Ground-state bootstrap of four planar rotors with nematic coupling

The angles φⱼ have period 2π, and nⱼ = −i ∂/∂φⱼ has no cut-off. H = n₁² + n₂² + n₃² + n₄² + V, with
  V = −cos 2φ₁ − cos 2φ₂ − cos 2φ₃ − cos 2φ₄ − cos(2φ₁ − 2φ₃) − cos(2φ₂ − 2φ₄) − cos(2φ₃ − 2φ₄).
Bound the ground energy E₀ on both sides.

Bounds are rounded outwards (lower ones down, upper ones up). Gaps and growth factors come from the printed numbers.

The ground state is invariant under φ₄ → φ₄ + π, φ₃ → φ₃ + π, φ₂ → φ₂ + π, φ₁ → φ₁ + π, (φ₁, φ₂, φ₃, φ₄) → (−φ₁, −φ₂, −φ₃, −φ₄) and (φ₁, φ₂, φ₃, φ₄) → (φ₂, φ₁, φ₄, φ₃). For an angle θ, write i[H, θ] = 2κm with [θ, m] = i, and V′ = i[m, V]. The stationarity of m sin tθ is the recursion 2κt⟨m cos tθ m⟩ = ⟨V′ sin tθ⟩ − ½κt³⟨cos tθ⟩. For instance, at t = 1:
  θ = 2φ₁: κ = 4, m = 0.5n₁, V′ = sin 2φ₁ + sin(2φ₁ − 2φ₃)
    ⟨m cos θ m⟩ = (1 − 4⟨cos 2φ₁⟩ + ⟨cos 2φ₃⟩ − ⟨cos 4φ₁⟩ − ⟨cos(4φ₁ − 2φ₃)⟩)/16
  θ = 2φ₁ − 2φ₃: κ = 8, m = 0.25n₁ − 0.25n₃, V′ = 0.5 sin 2φ₁ − 0.5 sin 2φ₃ + sin(2φ₁ − 2φ₃) − 0.5 sin(2φ₃ − 2φ₄)
    ⟨m cos θ m⟩ = (2 + ⟨cos 2φ₁⟩ + ⟨cos 2φ₃⟩ + ⟨cos(2φ₁ − 2φ₄)⟩ − 16⟨cos(2φ₁ − 2φ₃)⟩ − ⟨cos(4φ₁ − 2φ₃)⟩ − ⟨cos(2φ₁ − 4φ₃)⟩ − 2⟨cos(4φ₁ − 4φ₃)⟩ − ⟨cos(2φ₁ − 4φ₃ + 2φ₄)⟩)/64
  θ = 2φ₃: κ = 4, m = 0.5n₃, V′ = sin 2φ₃ − sin(2φ₁ − 2φ₃) + sin(2φ₃ − 2φ₄)
    ⟨m cos θ m⟩ = (1 + ⟨cos 2φ₁⟩ − 4⟨cos 2φ₃⟩ + ⟨cos 2φ₄⟩ − ⟨cos 4φ₃⟩ − ⟨cos(2φ₁ − 4φ₃)⟩ − ⟨cos(4φ₃ − 2φ₄)⟩)/16

For a real periodic F, H is the local energy ε = (H exp F)/exp F plus a positive form in the operators ∂ⱼ − ∂ⱼF. Take
  F = 0.24 cos 2φ₁ + 0.24 cos 2φ₂ + 0.26 cos 2φ₃ + 0.26 cos 2φ₄ + 0.09 cos(2φ₁ − 2φ₃) + 0.09 cos(2φ₂ − 2φ₄) + 0.1 cos(2φ₃ − 2φ₄)
  ∂₁F = −0.48 sin 2φ₁ − 0.18 sin(2φ₁ − 2φ₃)
  ∂₂F = −0.48 sin 2φ₂ − 0.18 sin(2φ₂ − 2φ₄)
  ∂₃F = −0.52 sin 2φ₃ + 0.18 sin(2φ₁ − 2φ₃) − 0.2 sin(2φ₃ − 2φ₄)
  ∂₄F = −0.52 sin 2φ₄ + 0.18 sin(2φ₂ − 2φ₄) + 0.2 sin(2φ₃ − 2φ₄)
  ε = −0.6056 − 0.1336 cos 2φ₁ − 0.1336 cos 2φ₂ − 0.1504 cos 2φ₃ − 0.1504 cos 2φ₄ + 0.1152 cos 4φ₁ − 0.036 cos(2φ₁ − 2φ₄) − 0.28 cos(2φ₁ − 2φ₃) + 0.1152 cos 4φ₂ − 0.28 cos(2φ₂ − 2φ₄) − 0.036 cos(2φ₂ − 2φ₃) + 0.1352 cos 4φ₃ − 0.2 cos(2φ₃ − 2φ₄) + 0.1352 cos 4φ₄ + 0.0864 cos(4φ₁ − 2φ₃) + 0.0936 cos(2φ₁ − 4φ₃) + 0.0864 cos(4φ₂ − 2φ₄) + 0.0936 cos(2φ₂ − 4φ₄) + 0.104 cos(4φ₃ − 2φ₄) + 0.104 cos(2φ₃ − 4φ₄) + 0.0324 cos(4φ₁ − 4φ₃) + 0.036 cos(2φ₁ − 4φ₃ + 2φ₄) + 0.0324 cos(4φ₂ − 4φ₄) + 0.036 cos(2φ₂ + 2φ₃ − 4φ₄) + 0.04 cos(4φ₃ − 4φ₄)
A sum of squares proves ε ≥ −1.77, so E₀ ≥ −1.77.

At level L, an operator O combines products of up to L of V's exponentials, and of up to L − 1 with one nⱼ. Every state has ⟨O†O⟩ ≥ 0, and the ground state is stationary and has ⟨O†[H, O]⟩ ≥ 0 too. The least and greatest ⟨H⟩ that they allow bound E₀, by exactly checked semidefinite duals. The gap is from the lower bound to the best trial energy, relative to the energy gained from V, −E₀ ≈ 0.876.

L | operators | lower, from ⟨O†O⟩ alone | lower | upper | gap | seconds
1 | 19 | −1.600 | −1.036 | none | 0.18 | 0.3
2 | 147 | −0.902 | −0.87625 | 2.097 | 7.0×10⁻⁴ | 92

Trial states give E₀ ≤ −0.739 (a product state) and E₀ ≤ −0.87564 (all |nⱼ| ≤ 6). The bootstrap's upper bound can't pass about −0.18, the ground energy with n shifted by (0.5, 0.5, 0.5, 0.5), whose commutators are the same. With constraints left out at level 2:

restriction | lower | distance from the best trial energy grows by
only multiples of one term's angle | −0.8818 | ×10
no new operator uses 2φ₁ − 2φ₃ or 2φ₂ − 2φ₄ | −0.900 | ×40
no new operator uses 2φ₃ − 2φ₄ | −0.890 | ×24

The constraints bound other means too. The last two columns are uncertified.

mean of | certified at level 2, with ⟨H⟩ ≤ the trial energy | an optimum of ⟨O†O⟩ ≥ 0 at level 1 | product state
cos(2φ₁ − 2φ₃) | [0.1958, 0.2024] | 0.34 | 0.11
cos(2φ₃ − 2φ₄) | [0.207, 0.218] | 0.36 | 0.14

Second-order perturbation theory gives −0.688, which is provably too high.